Three-index conditions on a few orbitals: singlet AlB at 3.5 Å, (6e, 8o)

The bond is stretched from 2.08 to 3.5 Å. H is the Coulomb Hamiltonian of 6 electrons in the 8 natural orbitals of a ¹A₁ CASSCF/def2-TZVP solution, with 6 inner orbitals (4 a₁, 1 b₁, 1 b₂) kept full. This finite model is defined by its integrals in double precision, and its lower bounds say nothing about the continuum.

Orbitals (C2v labels; main atomic weights):
1 (a₁): σ; Al 3s 76%, B 2s 20%
2 (a₁): σ*; B 2s 75%, Al 3s 21%
3 (a₁): σ; B 2p 52%, Al 3p 43%
4 (a₁): σ*; Al 3p 51%, B 2p 44%
5 (b₁), 6 (b₂): B 2pπ
7 (b₁), 8 (b₂): Al 3pπ

The determinant Φ with occupations |22200000⟩ lies at −266.3700 hartree. E is H's lowest singlet eigenvalue, in millihartree (mEh) from there, and −E will be called the correlation energy. On which orbitals must T1 and T2′ be imposed to mend the DQG lower bound?

Energy bounds are rounded outwards (lower ones down, upper ones up). The gaps and percentages that follow come from the printed numbers.

⟨H⟩ is linear in the one- and two-electron density matrices (the moments), so its minimum under conditions that every state obeys is a lower bound, here certified in interval arithmetic. The minimizing moments are called the optimum. With annihilators a, occupations n = a†a and their total N, ⟨B†B⟩ ≥ 0 for any linear combination B of monomials aa (D), a†a† (Q) or a†a (G). For aaa (T1) or a†aa (T2), the three-electron terms cancel in ⟨B†B + BB†⟩ ≥ 0. T2′ is ⟨B†B + CC†⟩ ≥ 0, where C is of type a†aa and B adds single annihilators to it. The moments are spin-invariant, and obey the sum rules ⟨X(N − 6)⟩ = ⟨XS_z⟩ = 0 for X = 1 or a†a.

Full CI (328 ¹A₁ functions) gives a state Ψ with the leading weights |22200000⟩ 0.785, |22020000⟩ 0.089, |20202000⟩ 0.012, |20200200⟩ 0.012, |12120000⟩ 0.0094, |21102000⟩ 0.0067 and occupations 1.912, 1.884, 1.744, 0.228, 0.062, 0.062, 0.054, 0.054. Ψ proves E ≤ −104.8254 and is numerically exact, so a lower bound's gap to that is its own slack. DQG gives E ≥ −114.61 in 0.1 s, a gap of 9.7846 mEh, or 9.3% of the correlation energy.

Restricted to k orbitals, T1 and T2′ are matrices with one row for each operator, or k(2k² − k + 1) spin-adapted rows. The DQG optimum, with (uncertified) occupations 1.891, 1.854, 1.670, 0.230, 0.101, 0.101, 0.076, 0.076, violates them by over 10⁻⁵ on 5 of the 28 pairs, 30 of the 56 triples and 62 of the 70 quadruples of orbitals. An eigenvalue is the least value of a condition's mean square over B with coefficients of norm 1. Each line below adds the conditions on one of the most violated sets to DQG, or on all sets of a size at once, as separate matrices.
orbitals | rows | lowest eigenvalue | E ≥ | DQG gap closed
{1,4} | 14 | −0.0055 | −114.59 | 0.2%
{2,4} | 14 | −0.0027 | −114.59 | 0.2%
{1,3,4} | 48 | −0.015 | −114.44 | 1.7%
{1,2,4} | 48 | −0.0096 | −114.48 | 1.3%
{1,2,3} | 48 | −0.0077 | −114.51 | 1.0%
{1,2,3,4} | 116 | −0.029 | −110.71 | 40%
{1,3,4,7} | 116 | −0.015 | −114.36 | 2.6%
{1,3,4,8} | 116 | −0.015 | −114.36 | 2.6%
{1,3,4,5} | 116 | −0.015 | −114.39 | 2.2%
all pairs | 392 | – | −114.58 | 0.3%
all triples | 2688 | – | −114.14 | 4.8%
all quadruples | 8120 | – | −110.39 | 43%

Now grow the best of those quadruples, 1 [σ], 2 [σ*], 3 [σ] and 4 [σ*], by adding each time the orbital that exposes the lowest eigenvalue. The DQG optimum violates T1 on the set. For B = a₄↓a₃↑a₁↑ (braces are anticommutators), {B†, B} = n₁↑n₃↑n₄↓ + (1−n₁↑)(1−n₃↑)(1−n₄↓) = 1 − n₁↑ − n₃↑ − n₄↓ + n₁↑n₃↑ + n₁↑n₄↓ + n₃↑n₄↓ has the mean 0.002 in Ψ, but −0.009 in that optimum.
The DQG optimum violates T2′ on the set. Take B₁ = a†₂↓a₄↑a₃↓ and B₂ = a†₄↓a₄↑a₁↓.
rounded mean of | Ψ | DQG
{B₁†, B₁} = (1−n₂↓)n₃↓n₄↑ + n₂↓(1−n₃↓)(1−n₄↑) = n₂↓ − n₂↓n₃↓ − n₂↓n₄↑ + n₃↓n₄↑ | 0.023 | 0.048
{B₂†, B₂} = n₁↓n₄↑(1−n₄↓) + (1−n₁↓)(1−n₄↑)n₄↓ | 0.001 | 0.000
{B₁†, B₂} = −[n₄↑ + (1−n₄↑)]a†₃↓a†₄↓a₂↓a₁↓ = −a†₃↓a†₄↓a₂↓a₁↓ | 0.000 | 0.014
In the last column B₂ has a mean square of about zero, which by Cauchy–Schwarz leaves no room for such a cross term. For B = B₁ − 3B₂, ⟨B†B + BB†⟩ = 0.048 + 9×0.000 − 6×0.014 = −0.036, against 0.032 in Ψ. With 116 rows on {1,2,3,4} (0.3 s), E ≥ −110.71: 40% of the DQG gap is closed.

Adding orbital 5, 6, 7 or 8 would expose an eigenvalue of −0.0063, −0.0063, −0.0028 or −0.0028, so 5 [B 2pπ] is next. The previous optimum violates T2′ on the enlarged set. Take B₁ = a†₅↓a₅↑a₄↑, B₂ = a†₄↓a₄↑a₃↑ and B₃ = a†₅↓a₅↑a₃↑.
rounded mean of | Ψ | optimum
{B₁†, B₁} = n₄↑n₅↑(1−n₅↓) + (1−n₄↑)(1−n₅↑)n₅↓ = n₅↓ + n₄↑n₅↑ − n₄↑n₅↓ − n₅↑n₅↓ | 0.0004 | 0.0056
{B₂†, B₂} = n₃↑n₄↑(1−n₄↓) + (1−n₃↑)(1−n₄↑)n₄↓ | 0.0006 | 0.0043
{B₃†, B₃} = n₃↑n₅↑(1−n₅↓) + (1−n₃↑)(1−n₅↑)n₅↓ | 0.0004 | 0.0033
{B₁†, B₂} = −[n₄↑ + (1−n₄↑)]a†₄↓a†₅↑a₅↓a₃↑ = −a†₄↓a†₅↑a₅↓a₃↑ | 0.0000 | −0.0048
{B₁†, B₃} = [n₅↑(1−n₅↓) − (1−n₅↑)n₅↓]a†₄↑a₃↑ = (n₅↑ − n₅↓)a†₄↑a₃↑ | 0.0000 | 0.0048
{B₂†, B₃} = [n₃↑ + (1−n₃↑)]a†₄↑a†₅↓a₅↑a₄↓ = a†₄↑a†₅↓a₅↑a₄↓ | 0.0000 | −0.0010
For B = B₁ + B₂ − B₃, the last column gives ⟨B†B + BB†⟩ = 0.0056 + 0.0043 + 0.0033 − 2×0.0048 − 2×0.0048 + 2×0.0010 = −0.0040, against 0.0014 in Ψ. With 230 rows on {1,2,3,4,5} (0.3 s), E ≥ −110.50: 42% of the DQG gap is closed.

Adding orbital 6, 7 or 8 would expose an eigenvalue of −0.019, −0.013 or −0.0035, so 6 [B 2pπ] is next. The previous optimum violates T1 on the enlarged set. Take B₁ = a₆↑a₅↓a₃↑, B₂ = a₆↑a₅↓a₁↑ and B₃ = a₆↑a₅↓a₂↑.
rounded mean of | Ψ | optimum
{B₁†, B₁} = n₃↑n₅↓n₆↑ + (1−n₃↑)(1−n₅↓)(1−n₆↑) = 1 − n₃↑ − n₅↓ − n₆↑ + n₃↑n₅↓ + n₃↑n₆↑ + n₅↓n₆↑ | 0.1092 | 0.1092
{B₂†, B₂} = n₁↑n₅↓n₆↑ + (1−n₁↑)(1−n₅↓)(1−n₆↑) | 0.0343 | 0.0339
{B₃†, B₃} = n₂↑n₅↓n₆↑ + (1−n₂↑)(1−n₅↓)(1−n₆↑) | 0.0146 | 0.0131
{B₁†, B₂} = [n₅↓n₆↑ − (1−n₅↓)(1−n₆↑)]a†₃↑a₁↑ = −(1 − n₅↓ − n₆↑)a†₃↑a₁↑ | 0.0083 | 0.0117
{B₁†, B₃} = [n₅↓n₆↑ − (1−n₅↓)(1−n₆↑)]a†₃↑a₂↑ = −(1 − n₅↓ − n₆↑)a†₃↑a₂↑ | 0.0203 | 0.0173
{B₂†, B₃} = [n₅↓n₆↑ − (1−n₅↓)(1−n₆↑)]a†₁↑a₂↑ = −(1 − n₅↓ − n₆↑)a†₁↑a₂↑ | −0.0161 | −0.0173
For B = B₁ − 3B₂ − 5B₃, the last column gives ⟨B†B + BB†⟩ = 0.1092 + 9×0.0339 + 25×0.0131 − 6×0.0117 − 10×0.0173 − 30×0.0173 = −0.0204, against 0.0471 in Ψ.
The previous optimum violates T2′ on the enlarged set. Take B₁ = a†₆↓a₆↑a₄↑ and B₂ = a†₆↓a₆↑a₃↑.
rounded mean of | Ψ | optimum
{B₁†, B₁} = n₄↑n₆↑(1−n₆↓) + (1−n₄↑)(1−n₆↑)n₆↓ = n₆↓ + n₄↑n₆↑ − n₄↑n₆↓ − n₆↑n₆↓ | 0.0004 | 0.0074
{B₂†, B₂} = n₃↑n₆↑(1−n₆↓) + (1−n₃↑)(1−n₆↑)n₆↓ | 0.0004 | 0.0038
{B₁†, B₂} = [n₆↑(1−n₆↓) − (1−n₆↑)n₆↓]a†₄↑a₃↑ = (n₆↑ − n₆↓)a†₄↑a₃↑ | 0.0000 | 0.0063
In the last column the cross term's size exceeds the Cauchy–Schwarz limit √(0.0074×0.0038) = 0.0053. For B = B₁ − B₂, ⟨B†B + BB†⟩ = 0.0074 + 0.0038 − 2×0.0063 = −0.0014, against 0.0008 in Ψ. With 402 rows on {1,2,3,4,5,6} (0.4 s), E ≥ −108.79: 59% of the DQG gap is closed.

Adding orbital 7 or 8 would expose an eigenvalue of −0.0083 or −0.0083, so 8 [Al 3pπ] is next. The previous optimum violates T2′ on the enlarged set. Take B₁ = a†₈↓a₈↑a₆↑ and B₂ = a†₆↓a₈↑a₆↑.
rounded mean of | Ψ | optimum
{B₁†, B₁} = n₆↑n₈↑(1−n₈↓) + (1−n₆↑)(1−n₈↑)n₈↓ = n₈↓ + n₆↑n₈↑ − n₆↑n₈↓ − n₈↑n₈↓ | 0.0000 | 0.0016
{B₂†, B₂} = n₆↑(1−n₆↓)n₈↑ + (1−n₆↑)n₆↓(1−n₈↑) | 0.0000 | 0.0009
{B₁†, B₂} = −[n₆↑n₈↑ − (1−n₆↑)(1−n₈↑)]a†₆↓a₈↓ = (1 − n₆↑ − n₈↑)a†₆↓a₈↓ | 0.0000 | 0.0025
In the last column the cross term's size exceeds the Cauchy–Schwarz limit √(0.0016×0.0009) = 0.0012. For B = B₁ − B₂, ⟨B†B + BB†⟩ = 0.0016 + 0.0009 − 2×0.0025 = −0.0025, against 0.0000 in Ψ. With 644 rows on {1,2,3,4,5,6,8} (0.7 s), E ≥ −108.19: 66% of the DQG gap is closed.

Orbital 7 [Al 3pπ] comes last. With 968 rows on {1,2,3,4,5,6,7,8} (1.8 s), E ≥ −104.9182: 99.1% of the DQG gap is closed, and 0.0928 mEh (0.089% of the correlation energy) is left.

Leaving one orbital out loses part of the full gain, from DQG to T1 and T2′ on all orbitals:
orbital | occupation in Ψ | E ≥ | share of the full gain lost
1 [σ] | 1.912 | −112.96 | 83%
2 [σ*] | 1.884 | −113.23 | 86%
3 [σ] | 1.744 | −114.02 | 94%
4 [σ*] | 0.228 | −113.01 | 83%
5 [B 2pπ] | 0.062 | −108.76 | 40%
6 [B 2pπ] | 0.062 | −108.76 | 40%
7 [Al 3pπ] | 0.054 | −108.19 | 34%
8 [Al 3pπ] | 0.054 | −108.19 | 34%

So 6 of the 8 orbitals, with 42% of the rows, bring 60% of what all 8 gain.